Bazley's bounds for two particles on a sphere around a magnetic monopole, with dipolar repulsion

Two charged particles on a sphere that is pierced evenly by five flux quanta have H = ½(π₁² + π₂²) + V, with V = 8/r³ along the chord r, for unit radius. The π are kinetic momenta, every Landau level is kept, and there is no Zeeman term. E is the second level with total angular momentum 0, whose states are spatially antisymmetric.

Bounds are rounded outwards (lower ones down, upper ones up). Gaps come from the printed numbers.

Write the state as f(r) times the free state in the lowest Landau level. On f, H = 5/2 + K + V, and means ⟨…⟩ have the weight r¹¹ on [0, 2]. Here Krᵏ = ¼k(k + 12) rᵏ − k(k + 10) rᵏ⁻², so Kr² = −24 + 7r² and Kr⁴ = −56r² + 16r⁴. ⟨Krᵏ⟩ = 0 and ⟨r⟩ = 24/13 give ⟨r⁻³⟩ = 1/6, ⟨r⁻¹⟩ = 6/11, ⟨r²⟩ = 24/7, ⟨r³⟩ = 32/5, ⟨r⁴⟩ = 12, ⟨r⁵⟩ = 384/17, ⟨r⁶⟩ = 128/3, ⟨r⁷⟩ = 1536/19, ⟨r⁸⟩ = 768/5, ⟨r⁹⟩ = 2048/7 and ⟨r¹¹⟩ = 24576/23.

K has eigenfunctions f₀ = 1, f₁ = 1 − (7/24)r² and f₂ = 1 − (2/3)r² + (3/28)r⁴, at 0, 7 and 16, and ⟨f₁²⟩ = ⟨1 − (7/12)r² + (49/576)r⁴⟩ = 1 − 2 + 49/48 = 1/48 and ⟨f₂²⟩ = ⟨1 − (4/3)r² + (83/126)r⁴ − (1/7)r⁶ + (9/784)r⁸⟩ = 1 − 32/7 + 166/21 − 128/21 + 432/245 = 1/735. If P projects on the first n, Schwarz's inequality gives Bazley's V ≥ P(PV⁻¹P)⁻¹P. K plus this smaller operator is an n × n matrix with all other levels untouched, so its levels are lower bounds. V⁻¹ = r³/8 needs
⟨f₀|r³|f₀⟩ = ⟨r³⟩ = 32/5
⟨f₀|r³|f₁⟩ = ⟨r³ − (7/24)r⁵⟩ = 32/5 − 112/17 = −16/85
⟨f₁|r³|f₁⟩ = ⟨r³ − (7/12)r⁵ + (49/576)r⁷⟩ = 32/5 − 224/17 + 392/57 = 488/4845
⟨f₀|r³|f₂⟩ = ⟨r³ − (2/3)r⁵ + (3/28)r⁷⟩ = 32/5 − 256/17 + 1152/133 = 32/11305
⟨f₁|r³|f₂⟩ = ⟨r³ − (23/24)r⁵ + (19/63)r⁷ − (1/32)r⁹⟩ = 32/5 − 368/17 + 512/21 − 64/7 = −16/1785
⟨f₂|r³|f₂⟩ = ⟨r³ − (4/3)r⁵ + (83/126)r⁷ − (1/7)r⁹ + (9/784)r¹¹⟩ = 32/5 − 512/17 + 21248/399 − 2048/49 + 13824/1127 = 31456/5460315.
Normalized, V⁻¹ ≈ [[0.8000, −0.1630, 0.009593], [−0.1630, 0.6043, −0.2105], [0.009593, −0.2105, 0.5293]], which is inverted before rounding.
For n = 2, inverting and adding K gives [[1.323, 0.357], [0.357, 8.751]], with second eigenvalue 5.037 + √(3.714² + 0.357²) ≈ 8.768 < 16, so E − 5/2 ≥ 8.768.
For n = 3, inverting and adding K gives [[1.33130, 0.40708, 0.13774], [0.40708, 9.04514, 0.80582], [0.13774, 0.80582, 18.20729]], with second eigenvalue 8.995 < 27, so E − 5/2 ≥ 8.995.

From above, ⟨1/r³ − (7/24)/r⟩ = 1/6 − 7/44 = 1/132 and ⟨1/r³ − (7/12)/r + (49/576)r⟩ = 1/6 − 7/22 + 49/312 = 19/3432 give the Ritz matrix [[1.3333, 0.4199], [0.4199, 9.1259]], with second eigenvalue 5.2296 + √(3.8963² + 0.4199²) ≈ 9.148. Here are the bounds on E − 5/2, with gaps relative to V's shift of this level, about 2.02.
n | lower | upper | gap
2 | 8.768 | 9.149 | 19%
3 | 8.995 | 9.032 | 1.8%
4 | 9.0199 | 9.0255 | 0.28%
8 | 9.024569 | 9.024585 | 0.00079%
16 | 9.0245829594 | 9.0245829608 | 6.9×10⁻⁸%
Altogether 11.5245829594 ≤ E ≤ 11.5245829608.